4-state Potts chain, with J₁, J₂ and J₄

Each site of an infinite chain has a colour s, which is a, b, c or d. The energy is the sum over i of w = J₁δ(sᵢ₋₁, sᵢ) + J₂δ(sᵢ₋₂, sᵢ) + J₄δ(sᵢ₋₄, sᵢ). Bound the least energy per site, E₀, over all sequences, for (J₁, J₂, J₄) = (1, −1, 1), (−1, −4, 2) and (7, −8, 2).

The colours are equivalent, so after each step they are renamed in order of first appearance in the state. A sequence is a walk v → v′ on 15 states, the last four symbols, and w(x) is the cost of appending x. For any function u, u(v′) − u(v) telescopes, so E₀ ≥ min [w + u(v′) − u(v)] over all steps. Any cycle's mean cost is an upper bound, and the best u reaches the minimum mean cycle.

For (1, −1, 1), no step is cheaper than appending b to aaba, so E₀ ≥ −1. Howard's policy iteration chooses one step p from each state, at first the cheapest. It keeps the best cycle, reroutes the states that miss it, and solves u(v) = w − (cycle mean) + u(v′) along p. The next round takes the steps of least w + u(v′). The table gives each round's p, after rerouting, and its u.

v | w(a) | w(b) | w(c) | w(d) | p₁ | u₁ | p₂ | u₂ | p₃ | u₃ | p₄ | u₄
aaaa | 1 | 0 | 0 | 0 | b | −1 | b | −1/4 | b | 1/3 | b | 0
aaab | 0 | 1 | 0 | 0 | a | −1 | c | −1/2 | c | 0 | c | −1/2
aaba | 2 | −1 | 0 | 0 | b | −1 | b | 0 | c | 1/3 | b | −1/2
aabb | 1 | 0 | 0 | 0 | b | −1 | c | −1/2 | c | 0 | c | −1/2
aabc | 1 | −1 | 1 | 0 | b | −2 | b | −3/4 | b | −1/3 | b | −1
abaa | 1 | 0 | 0 | 0 | b | −2 | b | −1/2 | b | 0 | b | −1/2
abab | 0 | 1 | 0 | 0 | a | 0 | b | 3/4 | c | 1/3 | c | 0
abac | 0 | 0 | 1 | 0 | a | −1 | b | −1/2 | b | 0 | b | −1/2
abba | 2 | −1 | 0 | 0 | b | −2 | b | −3/4 | b | −1/3 | b | −1
abbb | 1 | 0 | 0 | 0 | b | −1 | b | 0 | c | 1/3 | c | 0
abbc | 1 | −1 | 1 | 0 | b | −2 | b | −3/4 | b | −1/3 | b | −1
abca | 2 | 0 | −1 | 0 | c | −2 | c | −3/4 | c | −1/3 | c | −1
abcb | 1 | 1 | −1 | 0 | c | −1 | c | 0 | d | 1/3 | c | −1/2
abcc | 1 | 0 | 0 | 0 | b | −2 | b | −1/2 | b | 0 | b | −1/2
abcd | 1 | 0 | −1 | 1 | c | −2 | c | −3/4 | c | −1/3 | c | −1

Gaps are relative to the full range of the energy per site, from the minimum to the maximum mean cycle, 2.
Round 1: repeating (ab) gives E₀ ≤ 0. A worst step, aaab → aabc, gives E₀ ≥ −2 + 1 = −1, a gap of 50%.
Round 2: repeating (aababbab) gives E₀ ≤ −1/4. A worst step, abab → abac, gives E₀ ≥ −1/2 − 3/4 = −5/4, a gap of 50%.
Round 3: repeating (abacbcdbd) gives E₀ ≤ −1/3. A worst step, aaba → abab, gives E₀ ≥ −1 + 1/3 − 1/3 = −1, a gap of 33%.
Round 4: repeating (ababcacabcbc) gives E₀ ≤ −1/2. Take u = u₄. Then no excess Δ = w + u(v′) − u(v) + 1/2 is negative:

v | u | Δ(a) | Δ(b) | Δ(c) | Δ(d)
aaaa | 0 | 3/2 | 0 | 0 | 0
aaab | −1/2 | 1/2 | 3/2 | 0 | 0
aaba | −1/2 | 5/2 | 0 | 1/2 | 1/2
aabb | −1/2 | 1 | 1 | 0 | 0
aabc | −1 | 3/2 | 0 | 2 | 1/2
abaa | −1/2 | 2 | 0 | 0 | 0
abab | 0 | 1/2 | 1 | 0 | 0
abac | −1/2 | 1/2 | 0 | 3/2 | 0
abba | −1 | 3 | 0 | 1/2 | 1/2
abbb | 0 | 1 | 1/2 | 0 | 0
abbc | −1 | 3/2 | 0 | 2 | 1/2
abca | −1 | 3 | 1/2 | 0 | 1/2
abcb | −1/2 | 3/2 | 3/2 | 0 | 1/2
abcc | −1/2 | 1 | 0 | 1 | 0
abcd | −1 | 3/2 | 1/2 | 0 | 2

Δ vanishes along abac → abca → abcb → abab → abac, which repeats (ababcacabcbc), so E₀ = J₂/2 = −1/2. Other cycles, such as (ababcdcd), have no excess either. In all, 7 steps on 5 states lie on such cycles. The largest eigenvalue of their adjacency matrix is the root 1.4142 of x² − 2, whose logarithm, 0.347, is the residual entropy per site. Now vary J₂ alone. As E₀ is concave, certificates at the crossings and limits (not shown) prove the whole table.

a ground state | E₀ | range
(ab) | 1 + J₂ | J₂ ≤ −2
(ababcacabcbc) | J₂/2 | −2 ≤ J₂ ≤ 0
(abc) | 0 | J₂ ≥ 0

For (−1, −4, 2), no step is cheaper than appending b to aabb, so E₀ ≥ −1 − 4 = −5.

v | w(a) | w(b) | w(c) | w(d) | p₁ | u₁
aaaa | −3 | 0 | 0 | 0 | a | 0
aaab | −2 | −1 | 0 | 0 | b | −2
aaba | 1 | −4 | 0 | 0 | b | −1
aabb | 2 | −5 | 0 | 0 | b | −4
aabc | 2 | −4 | −1 | 0 | c | −2
abaa | −3 | 0 | 0 | 0 | a | −2
abab | −2 | −1 | 0 | 0 | b | 0
abac | −2 | 0 | −1 | 0 | c | −2
abba | 1 | −4 | 0 | 0 | b | −2
abbb | 2 | −5 | 0 | 0 | b | −2
abbc | 2 | −4 | −1 | 0 | c | −2
abca | 1 | 0 | −4 | 0 | c | −2
abcb | 2 | −1 | −4 | 0 | c | −1
abcc | 2 | 0 | −5 | 0 | c | −4
abcd | 2 | 0 | −4 | −1 | d | −2

Round 1: repeating (a) gives E₀ ≤ −3. Take u = u₁. Then no excess Δ = w + u(v′) − u(v) + 3 is negative:

v | u | Δ(a) | Δ(b) | Δ(c) | Δ(d)
aaaa | 0 | 0 | 1 | 1 | 1
aaab | −2 | 2 | 0 | 3 | 3
aaba | −1 | 3 | 0 | 2 | 2
aabb | −4 | 7 | 0 | 5 | 5
aabc | −2 | 5 | 0 | 0 | 3
abaa | −2 | 0 | 3 | 3 | 3
abab | 0 | 1 | 0 | 1 | 1
abac | −2 | 2 | 3 | 0 | 3
abba | −2 | 2 | 0 | 3 | 3
abbb | −2 | 5 | 0 | 3 | 3
abbc | −2 | 5 | 0 | 0 | 3
abca | −2 | 2 | 3 | 0 | 3
abcb | −1 | 4 | 1 | 0 | 2
abcc | −4 | 7 | 5 | 0 | 5
abcd | −2 | 5 | 3 | 0 | 0

Δ vanishes along aaaa → aaaa, which repeats (a), so E₀ = J₁ + J₂ + J₄ = −3. No other cycle ties. Now vary J₂ alone.

a ground state | E₀ | range
(a) | 1 + J₂ | J₂ ≤ −7/2
(aaaabbbb) | (2J₂ − 3)/4 | −7/2 ≤ J₂ ≤ 1/2
(aabbcc) | −1/2 | J₂ ≥ 1/2

For (7, −8, 2), no step is cheaper than appending b to aaba, so E₀ ≥ −8.

v | w(a) | w(b) | w(c) | w(d) | p₁ | u₁ | p₂ | u₂
aaaa | 1 | 0 | 0 | 0 | b | 4 | b | 4
aaab | −6 | 7 | 0 | 0 | a | −2 | a | −2
aaba | 9 | −8 | 0 | 0 | b | −2 | b | −2
aabb | 2 | −1 | 0 | 0 | b | 14 | c | 2
aabc | 2 | −8 | 7 | 0 | b | −4 | b | −4
abaa | 1 | 0 | 0 | 0 | b | 2 | b | 2
abab | −6 | 7 | 0 | 0 | a | 0 | a | 0
abac | −6 | 0 | 7 | 0 | a | −2 | a | −2
abba | 9 | −8 | 0 | 0 | b | −4 | b | −4
abbb | 2 | −1 | 0 | 0 | b | 9 | c | 4
abbc | 2 | −8 | 7 | 0 | b | −4 | b | −4
abca | 9 | 0 | −8 | 0 | c | −4 | c | −4
abcb | 2 | 7 | −8 | 0 | c | −2 | c | −2
abcc | 2 | 0 | −1 | 0 | c | 14 | b | 2
abcd | 2 | 0 | −8 | 7 | c | −4 | c | −4

Gaps are relative to the full range, 23/2.
Round 1: repeating (ab) gives E₀ ≤ −6. A worst step, aabb → abbc, gives E₀ ≥ −4 − 14 = −18, a gap of 104%.
Round 2: repeating (ab) gives E₀ ≤ −6. Take u = u₂. Then no excess Δ = w + u(v′) − u(v) + 6 is negative:

v | u | Δ(a) | Δ(b) | Δ(c) | Δ(d)
aaaa | 4 | 7 | 0 | 0 | 0
aaab | −2 | 0 | 17 | 4 | 4
aaba | −2 | 19 | 0 | 6 | 6
aabb | 2 | 2 | 7 | 0 | 0
aabc | −4 | 8 | 0 | 19 | 6
abaa | 2 | 9 | 0 | 0 | 0
abab | 0 | 0 | 15 | 4 | 4
abac | −2 | 0 | 4 | 17 | 4
abba | −4 | 21 | 0 | 6 | 6
abbb | 4 | 2 | 5 | 0 | 0
abbc | −4 | 8 | 0 | 19 | 6
abca | −4 | 21 | 6 | 0 | 6
abcb | −2 | 8 | 17 | 0 | 6
abcc | 2 | 2 | 0 | 7 | 0
abcd | −4 | 8 | 6 | 0 | 19

Δ vanishes along abab → abab, which repeats (ab), so E₀ = J₂ + J₄ = −6. No other cycle ties. Now vary J₂ alone.

a ground state | E₀ | range
(ab) | 2 + J₂ | J₂ ≤ −4
(ababcacabcbc) | J₂/2 | −4 ≤ J₂ ≤ 0
(abc) | 0 | J₂ ≥ 0